Quantum Max Cut on a graph with 6 vertices and 8 edges, with weights

On 6 qubits, hᵢⱼ = (1 − SWAPᵢⱼ)/2 projects on a singlet. Bound the top eigenvalue λ of Σ w hᵢⱼ over the 8 edges:
w = 2 on 3–4, 3–6
w = 1 on 1–2, 1–3, 2–3, 3–5, 4–5, 5–6

Bounds are rounded outwards (lower ones down, upper ones up). Percentages come from the printed bounds, and the share of λ that the matching achieves is rounded down.

Any state's score bounds λ from below. A maximum cut, {1,2,4,6} | {3,5}, misses 1–2, 3–5, and scores 8/2 as a product state. Singlets on the matching 1–2, 3–6, 4–5 leave 1/4 on the other edges, and score 4 + 6/4 = 5.5.

From above, a star of d edges has Σh ≤ (d+1)/2, so the positive parts of 2⟨h⟩ − 1 form a fractional matching. Its dual, yᵢ + yⱼ ≥ w with y = 2 on {3} and 1 on {1,5} (0 elsewhere), gives λ ≤ (10 + 4)/2 = 7.

Squares of Hermitian operators are nonnegative, and expand by h² = h and {hᵢⱼ, hᵢₖ} = (hᵢⱼ + hᵢₖ − hⱼₖ)/2. Images are under the 4 symmetries generated by (1 2) and (4 6).
  (3 − 2(h₃₄ + h₃₆) − h₃₅)² = 9 − 5(h₃₄ + h₃₆) − 3h₃₅ − (h₄₅ + h₅₆) − 2h₄₆, weight 6
  (3 − 2(h₁₂ + h₁₃ + h₂₃))² = 9 − 6(h₁₂ + h₁₃ + h₂₃), weight 4
  (3 − 2(h₃₄ + h₃₅ + h₄₅))² = 9 − 6(h₃₄ + h₃₅ + h₄₅), weight 3, 2 images
The weighted sum is ≥ 0, with constant 6×9 + 4×9 + 2×3×9 = 144. Dropping non-edges, each coefficient of −h should reach 24w:
  1–2: 4×6 = 24
  1–3, 2–3: 4×6 = 24
  3–4, 3–6: 6×5 + 3×6 = 48
  3–5: 6×3 + 2×3×6 = 54
  4–5, 5–6: 6×1 + 3×6 = 24
So λ ≤ 144/24 = 6.

An eigenstate of total spin 0 attains this, so λ = 6 exactly, and the stars are 17% off. At level k of a hierarchy, a semidefinite program finds the best sum of squares of degree-k polynomials in Paulis or swaps:
  Pauli level 1 (8 moments): λ ≤ 7.3751, 23% off
  swap level 1 (25 moments): λ ≤ 6.00001, <0.001% off

Total spin 3 scores 0. For each lower total spin S, the top eigenvalue, and its bound from swap level 1 with ⟨hS²⟩ = S(S+1)⟨h⟩ imposed:
  S = 2, irrep [5,1], dimension 6 − 1 = 5: x/2 ≈ 4.342, where x³ − 14x² + 51x − 42 = 0; bound 4.343
  S = 1, irrep [4,2], dimension 15 − 6 = 9: x/2 ≈ 5.256, where x⁴ − 26x³ + 235x² − 854x + 1000 = 0; bound 5.284
  S = 0, irrep [3,3], dimension 20 − 15 = 5: 6; bound 6.001
Only S = 0 has a bound reaching λ.

By the printed squares alone, the matching achieves 5.5/6 ≥ 91.6% of λ.